# Turning a rounded numerical certificate into a proof: one O–H σ bond and one unpaired electron of CH₃O···H···SH with H1 0.97 Å from O and 2.62 Å from S

The reacting complex CH₃O···H···SH, with H1 0.97 Å from O and 2.62 Å from S, in a straight line. We keep 3 electrons in 3 localized ROHF/cc-pVDZ orbitals of the doublet, and freeze the other 32. Filled in the mean field: 1 = σ(H1–O). Half filled: 2 = p(S). Empty: 3 = σ*(H1–O).

H = Σ h_pq E_pq + ½ Σ (pq|rs) (E_pq E_rs − δ_qr E_ps), where E_pq = a†_p↑ a_q↑ + a†_p↓ a_q↓. It is defined by these rounded integrals, in millihartree, with h_pq = h_qp and (pq|rs) = (qp|rs) = (rs|pq). Any others are zero.
h11 = −1946, h22 = −810, h33 = −836, h13 = 73
(11|11) = 853, (11|22) = 169, (11|33) = 710, (22|22) = 478, (22|33) = 190, (33|33) = 675
(13|13) = 177, (23|23) = 1
(11|13) = −95, (22|13) = 22, (33|13) = −20

Proved bounds are rounded outwards, and the gaps between them come from the printed numbers. Means, estimates and other approximate numbers below are rounded one at a time, so a list of them can miss its exact total in the last digit, and one that shows as zero may just be small.

Let E be the lowest energy of 3 electrons with total spin 1/2. A numerical solver can find a sum of squares that nearly equals H − L, but its output is inexact, so it proves nothing as it stands. The aim is to repair it while giving up as little of L as possible. We keep very few digits here, so that the cost of each step shows.

## A trial state

H is small enough to diagonalize numerically, so we use the ground state and its energy to choose a short trial state, allowing up to nine configurations and 30 determinants in all. For an upper bound, mix these configurations, where |2↑0⟩ means a†_1↑ a†_1↓ a†_2↑ acting on the vacuum, and so on:
φ1 = |2↑0⟩
φ2 = |0↑2⟩
The determinant |2↑0⟩ has the energy −2·1946 − 810 + 853 + 2·169 = −3511. By the Slater–Condon rules, the lower triangle of ⟨φi|H + 3511|φj⟩ is
φ1: 0
φ2: 177, 2083
Take ψ = 50 φ1 − 4 φ2. Then ⟨ψ|H + 3511|ψ⟩ = −37472 and ⟨ψ|ψ⟩ = 2516, so E ≤ −3511 − 37472/2516 ≤ −3525.8.

## The solver's answer

Let e_pqrs = E_pq E_rs − δ_qr E_ps, n_p = E_pp and T_pq = E_pq + E_qp, with numbers in place of subscripts, as in e1123, let N count the electrons, and let S² be the square of their total spin. P_pp = a_p↓ a_p↑ and P_pq = a_q↓ a_p↑ + a_p↓ a_q↑ remove singlet pairs. R_pq = (√2 a_q↑ a_p↑, a_q↓ a_p↑ + a_q↑ a_p↓, √2 a_q↓ a_p↓) removes a triplet pair. Products of vectors are summed over their components. We give the solver a small penalty, refined over three runs, that favours using fewer operators. Here we let the solver use only the P and R and their adjoints. The solver says that H − L ≈ Σ G_XY X†Y + Z, with L = −3526.5, where
Z = (N − 3)(−272 − 113 n1 + 265 n2 − 93 n3 + 22 T13) + 35(S² − 0.75)
vanishes on the states in question. G should be positive semidefinite, which would make the first part a sum of squares. It has these blocks, shown by their lower triangles.

Block 1:
P11: 7
P22: 0, 0
P33: 80, 1, 905
P13: −3, 0, −38, 2

Block 2:
P23: 36

Block 3:
R13: 295

Block 4:
P11†: 1124
P33†: 97, 8
P13†: −114, −4, 571

Block 5:
P12†: 35

Block 6:
R13†: 66

## What is wrong with it

First, the identity isn't exact. To find the error ε = H − L − Z − Σ G X†Y, put everything in normal order, using
P_pr†P_qs = e_pqrs + e_psrq, halved for each P with two equal indices
R_pr†R_qs = e_pqrs − e_psrq
The adjoints of P and R give the same two-electron terms, along with one-electron terms and constants from their commutators. An operator and its adjoint have the same mean in a real state, so we count them together. For example, here are a few coefficients in H, less those in Z and in each block that has them:
e1111: 426.5 + 139.25 − 3.5 − 562 = 0.25
e1122: 169 − 134.5 − 35 = −0.5
e1133: 710 + 223.5 − 2 − 295 − 571 − 66 = −0.5
e2233: 190 − 154.5 − 36 = −0.5
e3333: 337.5 + 119.25 − 452.5 − 4 = 0.25
Altogether,
ε = −3.25 + 1.75 E11 − 2 E13 + 0.75 E22 + 0.75 E33 + 0.25 e1111 − 0.5 e1122 − 0.5 e1133 + 0.25 e2222 − 0.5 e2233 + 0.25 e3333

Second, an optimal G has eigenvalues at zero, and rounding pushes some of them below it. The blocks' lowest eigenvalues, rounded down and checked exactly, are −0.3, 36, 295, −0.43, 35 and 66.

## The crudest repair

The mean of each E is at most 2 in size, and that of each e at most 4. Adding up the sizes of the coefficients gives ε ≥ −3.25 − 2·5.25 − 4·2.25 = −22.75. A block whose lowest eigenvalue is −η is at least −η Σ X†X, and each X†X is at most its largest eigenvalue:
block 1: Σ X†X ≤ 1 + 1 + 1 + 2 = 5
block 4: Σ X†X ≤ 1 + 1 + 2 = 4
So E ≥ −3526.5 − 22.75 − 5·0.3 − 4·0.43 = −3552.47.

## Using the number of pairs

That allows every term of ε to be as bad as the limits of 2 and 4 permit, all at once, although its mean in ψ is only about 0.5. A better way is to treat ε like a Hamiltonian. For a fixed number of particles it is a constant plus a sum over pairs, with its one-particle part shared among each particle's partners. So it is at least that constant, plus the number of singlet pairs times the lowest singlet eigenvalue of that two-particle matrix, and the same for triplets. Here the electrons form 1.5 singlet and 1.5 triplet pairs, and the 3 holes 1.5 and 1.5. With the eigenvalues rounded down,
by electrons, ε ≥ −3.25 − 1.5·0.06 − 1.5·0.06 = −3.43
by holes, ε ≥ −1.25 − 1.5·0.92 − 1.5·0.56 = −3.47

The same method applies to the sum of the terms −η Σ X†X, whose mean in ψ is about −0.7. By electrons, it is at least −1.72 − 1.5·0.6 + 1.5·0.43 = −1.975. By holes, it is at least −1.5 − 1.5·0.86 + 1.5·0.45 = −2.115. So E ≥ −3526.5 − 3.43 − 1.975 = −3531.905.

## Letting the pair blocks absorb the errors

An error only matters in the directions where G is nearly zero. Elsewhere G can absorb it for nothing. The blocks of P and R are themselves a two-particle matrix for electrons, and those of their adjoints are one for holes. So add ε, and the terms −η Σ X†X of all the other blocks, to one of these before taking its lowest eigenvalues.
With blocks 1, 2 and 3, by electrons, the sum is at least −4.97 + 1.5·1.17 + 1.5·0.37 = −2.66.
With blocks 4, 5 and 6, by holes, the sum is at least −2.75 + 1.5·0.69 − 1.5·0.11 = −1.88.
So E ≥ −3526.5 − 1.88 = −3528.38.
We try the remaining repairs only by holes.

## Raising only the cheap diagonal entries

Adding η to every diagonal entry of a block costs η times the mean of Σ X†X. It may be cheaper to raise only the entries that its negative directions need, and among those to prefer an X†X with a small mean in ψ.
In block 1 the means are about 0.99, 0.00, 0.01 and 0.00. Adding 0.3 for P11, 0.3 for P22 and 0.7 for P13 makes it positive.
With these in place of the terms in η, the sum by holes is at least −3.25 + 1.5·0.74 + 1.5·0.04 = −2.08. So E ≥ −3526.5 − 2.08 = −3528.58.

## Writing out the squares instead

Another way to make a block positive is to write it as explicit squares. Complete the square on its largest diagonal entry, round the coefficients, and repeat until only rounding errors are left. Squares are positive however they are rounded, and what is left of the block joins ε.
block 1: 905|P33 + 0.09 P11 − 0.04 P13|²
With no terms in η, the sum by holes is then at least −0.4765 − 1.5·0.18 − 1.5·1.48 = −2.9665. So E ≥ −3526.5 − 2.9665 = −3529.4665.

## What each repair costs

| repair | loss from L, in millihartree |
| --- | --- |
| adding up the sizes | 26.0 |
| counting pairs | 5.41 |
| absorbing the errors | 1.88 |
| raising only the cheap entries | 2.08 |
| writing out the squares | 2.97 |

## Result

So, rounding outwards, −3528.4 ≤ E ≤ −3525.8 is proved for this Hamiltonian. The window is 2.6 millihartree wide. Diagonalizing in floating point gives E ≈ −3526.0, which isn't part of the proof.

# The same method for 3 electrons in 3 orbitals of CH₃O···H···SH with H1 1.19 Å from O and 1.56 Å from S

The reacting complex CH₃O···H···SH, with H1 1.19 Å from O and 1.56 Å from S, in a straight line. We keep 3 electrons in 3 localized ROHF/cc-pVDZ orbitals of the doublet, and freeze the other 32. Filled in the mean field: 1 = σ(H1–O). Half filled: 2 = p(S). Empty: 3 = σ*(O–H1–S).

H = Σ h_pq E_pq + ½ Σ (pq|rs) (E_pq E_rs − δ_qr E_ps), where E_pq = a†_p↑ a_q↑ + a†_p↓ a_q↓. It is defined by these rounded integrals, in millihartree, with h_pq = h_qp and (pq|rs) = (qp|rs) = (rs|pq). Any others are zero.
h11 = −1768, h22 = −966, h33 = −822, h13 = −67
(11|11) = 796, (11|22) = 229, (11|33) = 621, (22|22) = 480, (22|33) = 300, (33|33) = 623
(12|12) = 1, (13|13) = 156, (23|23) = 8
(11|13) = 109, (22|13) = −43, (33|13) = −18
(12|23) = −1

Let E be the lowest energy of 3 electrons with total spin 1/2.

## A trial state

H is small enough to diagonalize numerically, so we use the ground state and its energy to choose a short trial state, allowing up to nine configurations and 30 determinants in all. For an upper bound, mix these configurations, where |2↑0⟩ means a†_1↑ a†_1↓ a†_2↑ acting on the vacuum, and so on:
φ1 = |2↑0⟩
φ2 = |0↑2⟩
The determinant |2↑0⟩ has the energy −2·1768 − 966 + 796 + 2·229 − 1 = −3249. By the Slater–Condon rules, the lower triangle of ⟨φi|H + 3249|φj⟩ is
φ1: 0
φ2: 156, 1854
Take ψ = 50 φ1 − 4 φ2. Then ⟨ψ|H + 3249|ψ⟩ = −32736 and ⟨ψ|ψ⟩ = 2516, so E ≤ −3249 − 32736/2516 ≤ −3262.0.

## The solver's answer

Here we let the solver use only the P and R and their adjoints. The solver says that H − L ≈ Σ G_XY X†Y + Z, with L = −3263.1, where
Z = (N − 3)(−392 − 79 n1 + 280 n2 − 15 n3 − 42 T13) + 53(S² − 0.75)
vanishes on the states in question. G should be positive semidefinite, which would make the first part a sum of squares. It has these blocks, shown by their lower triangles.

Block 1:
P11: 6
P22: 1, 0
P33: 66, 8, 725
P13: 2, 0, 21, 1

Block 2:
P23: 61

Block 3:
R13: 260

Block 4:
P11†: 1028
P22†: 0, 0
P33†: 90, 0, 8
P13†: 149, −1, 3, 475

Block 5:
P12†: 54
P23†: −1, 0

Block 6:
R13†: 6

## What is wrong with it

First, the identity isn't exact.
For example, here are a few coefficients in H, less those in Z and in each block that has them:
e1111: 398 + 118.75 − 3 − 514 = −0.25
e1122: 229 − 174.5 − 54 = 0.5
e1133: 621 + 120.5 − 1 − 260 − 475 − 6 = −0.5
e1331: 156 + 53 − 1 + 260 − 475 + 6 = −1
e3333: 311.5 + 54.75 − 362.5 − 4 = −0.25
Altogether,
ε = −3.15 + 1.25 E11 + 0.25 E22 + 1.25 E33 − 0.25 e1111 + 0.5 e1122 − 0.5 e1133 − e1331 − 0.25 e2222 + 0.5 e2233 − 0.25 e3333

Second, an optimal G has eigenvalues at zero, and rounding pushes some of them below it. The blocks' lowest eigenvalues, rounded down and checked exactly, are −0.4, 61, 260, −0.11, −0.02 and 6.

## The crudest repair

Adding up the sizes of the coefficients gives ε ≥ −3.15 − 2·2.75 − 4·3.25 = −21.65. A block whose lowest eigenvalue is −η is at least −η Σ X†X, and each X†X is at most its largest eigenvalue:
block 1: Σ X†X ≤ 1 + 1 + 1 + 2 = 5
block 4: Σ X†X ≤ 1 + 1 + 1 + 2 = 5
block 5: Σ X†X ≤ 2 + 2 = 4
So E ≥ −3263.1 − 21.65 − 5·0.4 − 5·0.11 − 4·0.02 = −3287.38.

## Using the number of pairs

That allows every term of ε to be as bad as the limits of 2 and 4 permit, all at once, although its mean in ψ is only about 0.1. A better way is to treat ε like a Hamiltonian. Here the electrons form 1.5 singlet and 1.5 triplet pairs, and the 3 holes 1.5 and 1.5. With the eigenvalues rounded down,
by electrons, ε ≥ −3.15 − 1.5·0.25 + 1.5·1.25 = −1.65
by holes, ε ≥ 4.85 − 1.5·3.25 − 1.5·1.25 = −1.9

The same method applies to the sum of the terms −η Σ X†X, whose mean in ψ is about −0.5. By electrons, it is at least −0.63 − 1.5·0.78 + 1.5·0.19 = −1.515. By holes, it is at least −2 − 1.5·0.22 + 1.5·0.6 = −1.43. So E ≥ −3263.1 − 1.65 − 1.43 = −3266.18.

## Letting the pair blocks absorb the errors

The blocks of P and R are themselves a two-particle matrix for electrons, and those of their adjoints are one for holes. So add ε, and the terms −η Σ X†X of all the other blocks, to one of these before taking its lowest eigenvalues.
With blocks 1, 2 and 3, by electrons, the sum is at least −3.78 − 1.5·0.48 + 1.5·1.44 = −2.34.
With blocks 4, 5 and 6, by holes, the sum is at least 2.85 − 1.5·2.26 − 1.5·0.65 = −1.515.
So E ≥ −3263.1 − 1.515 = −3264.615.
We try the remaining repairs only by holes.

## Raising only the cheap diagonal entries

In block 1 the means are about 0.99, 0.00, 0.01 and 0.00. Adding 0.2 for P11, 1.1 for P22 and 0.1 for P13 makes it positive.
With these in place of the terms in η, the sum by holes is at least 3.35 − 1.5·2.28 − 1.5·0.65 = −1.045. So E ≥ −3263.1 − 1.045 = −3264.145.

## Writing out the squares instead

block 1: 725|P33 + 0.09 P11 + 0.01 P22 + 0.03 P13|²
With no terms in η, the sum by holes is then at least 5.6 − 1.5·3.31 − 1.5·1.78 = −2.035. So E ≥ −3263.1 − 2.035 = −3265.135.

## What each repair costs

| repair | loss from L, in millihartree |
| --- | --- |
| adding up the sizes | 24.3 |
| counting pairs | 3.08 |
| absorbing the errors | 1.51 |
| raising only the cheap entries | 1.04 |
| writing out the squares | 2.04 |

## Result

So, rounding outwards, −3264.2 ≤ E ≤ −3262.0 is proved for this Hamiltonian. The window is 2.2 millihartree wide. Diagonalizing in floating point gives E ≈ −3262.2, which isn't part of the proof.

# The same method for 3 electrons in 3 orbitals of CH₃O···H···SH with H1 1.36 Å from O and 1.44 Å from S

The reacting complex CH₃O···H···SH, with H1 1.36 Å from O and 1.44 Å from S, in a straight line. We keep 3 electrons in 3 localized ROHF/cc-pVDZ orbitals of the doublet, and freeze the other 32. Filled in the mean field: 1 = σ(H1–O). Half filled: 2 = p(S). Empty: 3 = σ*(O–H1–S).

H = Σ h_pq E_pq + ½ Σ (pq|rs) (E_pq E_rs − δ_qr E_ps), where E_pq = a†_p↑ a_q↑ + a†_p↓ a_q↓. It is defined by these rounded integrals, in millihartree, with h_pq = h_qp and (pq|rs) = (qp|rs) = (rs|pq). Any others are zero.
h11 = −1592, h22 = −981, h33 = −777, h13 = −78
(11|11) = 755, (11|22) = 225, (11|33) = 541, (22|22) = 482, (22|33) = 323, (33|33) = 586
(12|12) = 1, (13|13) = 133, (23|23) = 11
(11|13) = 124, (22|13) = −47, (33|13) = −33
(12|23) = −2

Let E be the lowest energy of 3 electrons with total spin 1/2.

## A trial state

H is small enough to diagonalize numerically, so we use the ground state and its energy to choose a short trial state, allowing up to nine configurations and 30 determinants in all. For an upper bound, mix these configurations, where |2↑0⟩ means a†_1↑ a†_1↓ a†_2↑ acting on the vacuum, and so on:
φ1 = |2↑0⟩
φ2 = |0↑2⟩
φ3 = |↑↑↓⟩ − |↓↑↑⟩
The determinant |2↑0⟩ has the energy −2·1592 − 981 + 755 + 2·225 − 1 = −2961. By the Slater–Condon rules, the lower triangle of ⟨φi|H + 2961|φj⟩ is
φ1: 0
φ2: 133, 1647
φ3: 0, 314, 1654
Take ψ = 50 φ1 − 4 φ2 + φ3. Then ⟨ψ|H + 2961|ψ⟩ = −27706 and ⟨ψ|ψ⟩ = 2518, so E ≤ −2961 − 27706/2518 ≤ −2972.0.

## The solver's answer

Here we let the solver use only the P and R and their adjoints. The solver says that H − L ≈ Σ G_XY X†Y + Z, with L = −2972.8, where
Z = (N − 3)(−424 − 70 n1 + 273 n2 + 18 n3 − 45 T13) + 43(S² − 0.75)
vanishes on the states in question. G should be positive semidefinite, which would make the first part a sum of squares. It has these blocks, shown by their lower triangles.

Block 1:
P11: 5
P22: 1, 0
P33: 54, 11, 607
P13: 3, 0, 9, 52

Block 2:
P23: 54

Block 3:
R13: 220

Block 4:
P11†: 954
P22†: 0, 0
P33†: 79, 0, 7
P13†: 166, −2, 3, 343

Block 5:
P12†: 44
P23†: −2, 0

## What is wrong with it

First, the identity isn't exact.
For example, here are a few coefficients in H, less those in Z and in each block that has them:
e1111: 377.5 + 102.25 − 2.5 − 477 = 0.25
e1122: 225 − 181.5 − 44 = −0.5
e1133: 541 + 73.5 − 52 − 220 − 343 = −0.5
e1331: 133 + 43 − 52 + 220 − 343 = 1
e3333: 293 + 14.25 − 303.5 − 3.5 = 0.25
Altogether,
ε = −1.95 + 0.75 E11 − 2 E13 + 0.75 E22 + 0.75 E33 + 0.25 e1111 − 0.5 e1122 − 0.5 e1133 + e1331 + 0.25 e2222 − 0.5 e2233 + 0.25 e3333

Second, an optimal G has eigenvalues at zero, and rounding pushes some of them below it. The blocks' lowest eigenvalues, rounded down and checked exactly, are −0.21, 54, 220, −0.05 and −0.1.

## The crudest repair

Adding up the sizes of the coefficients gives ε ≥ −1.95 − 2·4.25 − 4·3.25 = −23.45. A block whose lowest eigenvalue is −η is at least −η Σ X†X, and each X†X is at most its largest eigenvalue:
block 1: Σ X†X ≤ 1 + 1 + 1 + 2 = 5
block 4: Σ X†X ≤ 1 + 1 + 1 + 2 = 5
block 5: Σ X†X ≤ 2 + 2 = 4
So E ≥ −2972.8 − 23.45 − 5·0.21 − 5·0.05 − 4·0.1 = −2997.95.

## Using the number of pairs

That allows every term of ε to be as bad as the limits of 2 and 4 permit, all at once, although its mean in ψ is only about −0.1. A better way is to treat ε like a Hamiltonian. Here the electrons form 1.5 singlet and 1.5 triplet pairs, and the 3 holes 1.5 and 1.5. With the eigenvalues rounded down,
by electrons, ε ≥ −1.95 − 1.5·0.25 − 1.5·0.75 = −3.45
by holes, ε ≥ −3.95 + 1.5·0.25 + 1.5·0.25 = −3.2

The same method applies to the sum of the terms −η Σ X†X, whose mean in ψ is about −0.4. By electrons, it is at least −0.65 − 1.5·0.32 + 1.5·0.2 = −0.83. By holes, it is at least −1.05 − 1.5·0.1 + 1.5·0.31 = −0.735. So E ≥ −2972.8 − 3.2 − 0.735 = −2976.735.

## Letting the pair blocks absorb the errors

The blocks of P and R are themselves a two-particle matrix for electrons, and those of their adjoints are one for holes. So add ε, and the terms −η Σ X†X of all the other blocks, to one of these before taking its lowest eigenvalues.
With blocks 1, 2 and 3, by electrons, the sum is at least −2.6 + 1.5·0.27 − 1.5·0.03 = −2.24.
With blocks 4 and 5, by holes, the sum is at least −5 + 1.5·0.92 + 1.5·0.56 = −2.78.
So E ≥ −2972.8 − 2.24 = −2975.04.
We try the remaining repairs only by electrons.

## Raising only the cheap diagonal entries

In block 4 the means are about 0.01, 0.00, 0.99 and 0.00. Adding 0.1 for P22† makes it positive.
In block 5 the means are about 0.01 and 0.99. Adding 0.1 for P23† makes it positive.
With these in place of the terms in η, the sum by electrons is at least −2.25 + 1.5·0.34 − 1.5·0.13 = −1.935. So E ≥ −2972.8 − 1.935 = −2974.735.

## Writing out the squares instead

block 4: 954|P11† + 0.08 P33† + 0.17 P13†|² + 315|P13† − 0.01 P22† − 0.03 P33†|²
block 5: 44|P12† − 0.05 P23†|²
With no terms in η, the sum by electrons is then at least −0.7318 + 1.5·0.07 − 1.5·2.28 = −4.0468. So E ≥ −2972.8 − 4.0468 = −2976.8468.

## What each repair costs

| repair | loss from L, in millihartree |
| --- | --- |
| adding up the sizes | 25.1 |
| counting pairs | 3.94 |
| absorbing the errors | 2.24 |
| raising only the cheap entries | 1.94 |
| writing out the squares | 4.05 |

## Result

So, rounding outwards, −2974.8 ≤ E ≤ −2972.0 is proved for this Hamiltonian. The window is 2.8 millihartree wide. Diagonalizing in floating point gives E ≈ −2972.1, which isn't part of the proof.